Is Seidl's plan optimal for three electrons with a softened Coulomb repulsion?

On a continuous line, the unit cells from x = 0 to 7 have constant densities ρ = A 0.2, B 0.4, C 0.6, D 0.65, E 0.55, F 0.4, G 0.2. Pairs at distance d repel with w = 1/√(d² + 6.25). V is the least mean repulsion of any plan, a joint distribution of the 3 positions with density ρ.

Bounds on V are rounded outwards (lower ones down, upper ones up), and percentages come from the printed numbers. Numbers after “at least” are rounded down, and those after “within” up, as is the constant κ.

With ∫xρ = 10.45 and ∫x²ρ = 44.60, the mean d² of a pair is at most (44.60 − 109.2/3) = 8.20, which would need a fixed centre of mass. As w is falling and convex in d², V ≥ 0.789.

The running totals of ρ are 0.2, 0.6, 1.2, 1.85, 2.4, 2.8, 3. Seidl's plan puts particles where they reach t, t + 1 and t + 2, for t uniform in (0, 1), moving linearly through
t | positions | repulsion, at the unrounded positions
0 | 0, 2.67, 4.27 | 0.812
0.2 | 1, 3, 4.64 | 0.874
0.4 | 1.5, 3.31, 5 | 0.888
0.6 | 2, 3.62, 5.5 | 0.888
0.8 | 2.33, 3.92, 6 | 0.871
0.85 | 2.42, 4, 6.25 | 0.854
1 | 2.67, 4.27, 7 | 0.807
Integrating over t gives V ≤ 0.8655592. The plan would be optimal if w were convex in d, but w is concave below d ≈ 1.77. The tangent at d = 3.19 stays under w down to 0, and using it on that stretch makes w convex and gives V ≥ 0.8442836. The two differ because neighbours come within 1.59.

A plan on cell centres becomes a continuous one, with the same distances, when all particles slide together across their cells. This one gives V ≤ 0.8694:
probability | cells | d | repulsion, rounded
0.2 | ADE | 3, 4, 1 | 0.2561 + 0.2120 + 0.3714 = 0.8395
0.05 | BDE | 2, 3, 1 | 0.3123 + 0.2561 + 0.3714 = 0.9398
0.2 | BDF | 2, 4, 2 | 0.3123 + 0.2120 + 0.3123 = 0.8366
0.15 | BEE | 3, 3, 0 | 0.2561 + 0.2561 + 0.4000 = 0.9122
0.2 | CCF | 0, 3, 3 | 0.4000 + 0.2561 + 0.2561 = 0.9122
0.2 | CDG | 1, 4, 3 | 0.3714 + 0.2120 + 0.2561 = 0.8395

For a lower bound, take any plan and round each coordinate up or down at random, independently and without bias, to a mesh of spacing h. That adds a variance of h²/6 on average, so if w″ ≤ κ the repulsion rises by at most κh²/6 for each pair, or κh²/2 in all. Here w″ peaks at d² = 9.375, and κ = 0.013 suffices. Whatever the plan, each cell's weight goes equally to its ends, giving node occupations m. So for any potential u on the nodes, the rounded plan costs at least the mesh bound, Σmu + min(repulsion − Σu), minimized over all their configurations. For h = 1, with an optimal u rounded:
x = 0, 1, 2, 3, 4, 5, 6, 7: m = 0.1, 0.3, 0.5, 0.625, 0.6, 0.475, 0.3, 0.1; u = 0, 0.0894, 0.1925, 0.268, 0.268, 0.1925, 0.0894, 0
Rounded down, Σmu is 0.56962 and the minimum is 0.28674, with particles at 1, 4 and 4.

Finer meshes, with upper bounds from sliding plans across cells of side h (the best of which stands for V in gap/V), give
h | nodes | mesh bound | κh²/2, rounded up | V ≥ | V ≤ | gap/V | time
1 | 8 | 0.8563 | 0.0065 | 0.8498 | 0.8694 | 2.3% | 0.01 s
1/2 | 15 | 0.8604 | 0.0017 | 0.8587 | 0.8634 | 0.55% | 0.01 s
1/4 | 29 | 0.86124 | 0.00041 | 0.86083 | 0.86211 | 0.15% | 0.02 s
1/8 | 57 | 0.86152 | 0.00011 | 0.86141 | 0.86174 | 0.038% | 0.06 s
1/16 | 113 | 0.861583 | 0.000026 | 0.861557 | 0.861640 | 0.0096% | 0.2 s
1/32 | 225 | 0.8616036 | 0.0000064 | 0.8615972 | 0.8616174 | 0.0023% | 1 s

In the finest mesh plan, particles can coincide, and the centre of mass has variance 0.22, against 0.40 in Seidl's. A particle's mean distance to its nearest neighbour, by its cell, is (uncertified)
cell | A | B | C | D | E | F | G
Seidl's plan | 2.33 | 1.81 | 1.61 | 1.65 | 1.63 | 1.88 | 2.41
mesh plan | 2.65 | 2.26 | 0.77 | 1.58 | 0.84 | 2.33 | 2.70

The best of these bounds are 0.8615972 ≤ V ≤ 0.8616174, so Seidl's plan is too high by at least 0.45%. Changing the range in w = 1/√(d² + s), and taking the better of the mesh h = 1/16 and the bounds from Seidl's plan:
s | V ≥ | V ≤ | Seidl's plan | which is
1 | 1.2186 | 1.2187 | 1.2187 | optimal, as the tangent at d = 1.28 leaves w unchanged at all its distances
2.25 | 1.09179 | 1.09192 | 1.09192 | within 0.012%, but not proved optimal
16 | 0.6293 | 0.6294 | 0.6361 | too high by at least 1.0%
56.25 | 0.375780 | 0.375789 | 0.378090 | too high by at least 0.61%